Handy–Bessis bounds for a symmetric top in the potential 20 cos³θ − 8 cos⁶θ, with M = 1 and K = 1

A symmetric top, whose axis is at an angle θ to a field, has H = J² + V with V = 20 cos³θ − 8 cos⁶θ. Energies are in units of the rotational constant B, and leave out the constant (A − B)K². The angular momentum is M = 1 about the field and K = 1 about the axis, and J is not truncated. Bound the lowest level of this sector, E₀.

Bounds, including derived ones, are rounded outwards (lower ones down, upper ones up). Widths and widening factors come from the printed numbers, and keep two significant digits.

Let z = cos θ, with a prime for d/dz. The lowest state has no node, so μₜ = ∫zᵗ Gψ dz, with G = (1 + z), are the moments of a positive measure. For a test function Gh, (H − E)Gh = GR with
  R = (z² − 1)h″ + (4z − 2)h′ + (−8z⁶ + 20z³ + 2 − E)h.
At E = E₀, ∫GRψ dz = 0. Taking h = zᵗ gives
  −8μₜ₊₆ + 20μₜ₊₃ + [(t + 1)(t + 2) − E]μₜ − 2tμₜ₋₁ − t(t − 1)μₜ₋₂ = 0
With μ₀ = 1, in terms of E, μ₁, μ₂, μ₃, μ₄ and μ₅,
  μ₆ = 0.25 − 0.125E + 2.5μ₃
  μ₇ = −0.25 + 0.75μ₁ − 0.125Eμ₁ + 2.5μ₄
  μ₈ = −0.25 − 0.5μ₁ + 1.5μ₂ − 0.125Eμ₂ + 2.5μ₅
  μ₉ = (10 − 5E − 12μ₁ − 12μ₂ + 140μ₃ − 2Eμ₃)/16

Their Hankel matrix must be positive, also when weighted by 1 − z². For instance,
  μ₄μ₆ − μ₅² = 0.25μ₄ − 0.125Eμ₄ + 2.5μ₃μ₄ − μ₅² ≥ 0
Where that fails, some h has R > 0, which the integral above forbids at E₀. At E = 0,
  h = z⁶ − z⁵ + 0.27z² − 0.24z + 0.2
  h′ = 6z⁵ − 5z⁴ + 0.54z − 0.24
  h″ = 30z⁴ − 20z³ + 0.54
  R = −8z¹² + 8z¹¹ + 20z⁹ − 22.16z⁸ + 1.92z⁷ + 54.4z⁶ − 48.6z⁵ − 24.8z⁴ + 24z³ + 3.24z² − 2.52z + 0.34
R is positive for −1 < z < 1, with minimum 0.056 at z ≈ −0.529. As h > 0 too, the local energy E + R/h exceeds E, and E₀ > 0 (Barta).
At E = 1.8,
  h = z⁸ − 2z⁷ + z⁶ + 0.7z⁴ − 1.1z³ + 0.8z² − 0.78z + 0.47
  h′ = 8z⁷ − 14z⁶ + 6z⁵ + 2.8z³ − 3.3z² + 1.6z − 0.78
  h″ = 56z⁶ − 84z⁵ + 30z⁴ + 8.4z² − 6.6z + 1.6
  R = −8z¹⁴ + 16z¹³ − 8z¹² + 20z¹¹ − 45.6z¹⁰ + 28.8z⁹ + 81.8z⁸ − 136.16z⁷ + 0.44z⁶ + 88z⁵ − 25.86z⁴ − 16.22z³ + 6.36z² + 0.124z + 0.054
R is positive for −1 < z < 1, with minimum 0.053 at z ≈ −0.00942. Also h > 0, so E₀ > 1.8.
At E = 5,
  h = z² + 1000z − 900
  h′ = 2z + 1000
  h″ = 2
  R = −8z⁸ − 8000z⁷ + 7200z⁶ + 20z⁵ + 20000z⁴ − 18000z³ + 7z² + 996z + 698
R is positive for −1 < z < 1, with minimum 110 at z ≈ 0.616. Here h changes sign at z ≈ 0.899. Kept only where h < 0, so that hR < 0, the test function is a trial state of energy below E, so E₀ < 5.
At E = 3,
  h = −z⁶ + 4z⁵ − 6z⁴ + 4.5z³ − 3z² + 4.3z − 2.7
  h′ = −6z⁵ + 20z⁴ − 24z³ + 13.5z² − 6z + 4.3
  h″ = −30z⁴ + 80z³ − 72z² + 27z − 6
  R = 8z¹² − 32z¹¹ + 48z¹⁰ − 56z⁹ + 104z⁸ − 154.4z⁷ + 58.6z⁶ + 108z⁵ − 86z⁴ − 9.5z³ + 18z² − 2.1z + 0.1
R is positive for −1 < z < 1, with minimum 0.036 at z ≈ 0.0638. Here h changes sign at z ≈ 0.945, so E₀ < 3.
The table has the best bounds found as more moments are used, each with an exactly checked h. Diagonalization guides the search for E. The interval's width is relative to the first excitation energy in this sector, E₁ − E₀ ≈ 4.42.

moments up to | matrix size | E₀ | width | seconds
z⁶ | 4 | [−26.1, 14.1] | 9.1 | 0.03
z⁸ | 5 | [−12.3, 4.4] | 3.8 | 0.03
z¹⁰ | 6 | [−4.5, 3.6] | 1.8 | 0.03
z¹² | 7 | [0.3, 2.9] | 0.59 | 0.03
z¹⁴ | 8 | [1.99, 2.48] | 0.11 | 0.04
z¹⁶ | 9 | [2.29, 2.374] | 0.019 | 0.05
z²⁰ | 11 | [2.3477, 2.34907] | 3.1×10⁻⁴ | 0.08
z²⁴ | 13 | [2.348565, 2.348580] | 3.4×10⁻⁶ | 0.1
z²⁸ | 15 | [2.34857347, 2.34857358] | 2.5×10⁻⁸ | 0.2

With moments up to z¹⁴: leaving out the matrix weighted by 1 − z² widens the interval to [−89.8, 3.4], by a factor of 190.

E₀ is concave in the coefficient of z⁶ in V, with slope ⟨z⁶⟩. The same method gives E₀ ≥ 2.2654102 at −9 and E₀ ≥ 2.427754 at −7. The chords to E₀ ≤ 2.34857358 at −8 put ⟨z⁶⟩ in [0.0791, 0.0832], and diagonalization gives 0.0811.

Perturbation theory about the free top multiplies its lowest state by 1 + h₁ + h₂ + …, with
  h₁ = (−1755z − 360z² − 930z³ + 165z⁴ + 42z⁵ + 140z⁶)/945
Its partial sums, of the terms as rounded, compare with the best bounds on E₀ as follows.

order | energy term | sum | (sum − nearer bound)/(E₁ − E₀)
0 and 1 | 136/21 ≈ 6.476 | 6.476 | 0.93
2 | ≈ −4.355 | 2.121 | −0.051
3 | ≈ −0.847 | 1.274 | −0.24
4 | ≈ 2.165 | 3.439 | 0.25
5 | ≈ 1.154 | 4.593 | 0.51
6 | ≈ −3.086 | 1.507 | −0.19

Let E* be the lowest level for M = 2. With test functions (1 − z)^(1/2) (1 + z)^(3/2) h,
  R = (z² − 1)h″ + (6z − 2)h′ + (−8z⁶ + 20z³ + 6 − E)h
  −8μₜ₊₆ + 20μₜ₊₃ + [(t + 2)(t + 3) − E]μₜ − 2tμₜ₋₁ − t(t − 1)μₜ₋₂ = 0
  μ₆ = 0.75 − 0.125E + 2.5μ₃
  μ₇ = −0.25 + 1.5μ₁ − 0.125Eμ₁ + 2.5μ₄
  μ₈ = −0.25 − 0.5μ₁ + 2.5μ₂ − 0.125Eμ₂ + 2.5μ₅
At E = 6.3,
  h = z⁶ − z⁵ + 0.4z⁴ − 0.4z³ + 0.3z² − 0.5z + 0.6
  h′ = 6z⁵ − 5z⁴ + 1.6z³ − 1.2z² + 0.6z − 0.5
  h″ = 30z⁴ − 20z³ + 4.8z² − 2.4z + 0.6
  R = −8z¹² + 8z¹¹ − 3.2z¹⁰ + 23.2z⁹ − 22.4z⁸ + 12z⁷ + 52.9z⁶ − 55.7z⁵ − 15.72z⁴ + 19.32z³ + 1.71z² − 1.65z + 0.22
R is positive for −1 < z < 1, with minimum 0.064 at z ≈ 0.162. Also h > 0, so E* > 6.3.
At E = 7.3,
  h = −z⁴ + 1.4z³ − 0.3z² + 1.6z − 2.1
  h′ = −4z³ + 4.2z² − 0.6z + 1.6
  h″ = −12z² + 8.4z − 0.6
  R = 8z¹⁰ − 11.2z⁹ + 2.4z⁸ − 32.8z⁷ + 44.8z⁶ − 6z⁵ − 2.7z⁴ − 2.22z³ − 0.21z² + 0.32z + 0.13
R is positive for −1 < z < 1, with minimum 0.043 at z ≈ 0.506. Here h < 0, so the local energy E + R/h is below E, and E* < 7.3.
Moments up to z²⁸ put E* in [7.05222422, 7.05222424], and E* − E₀ in [4.70365064, 4.70365077].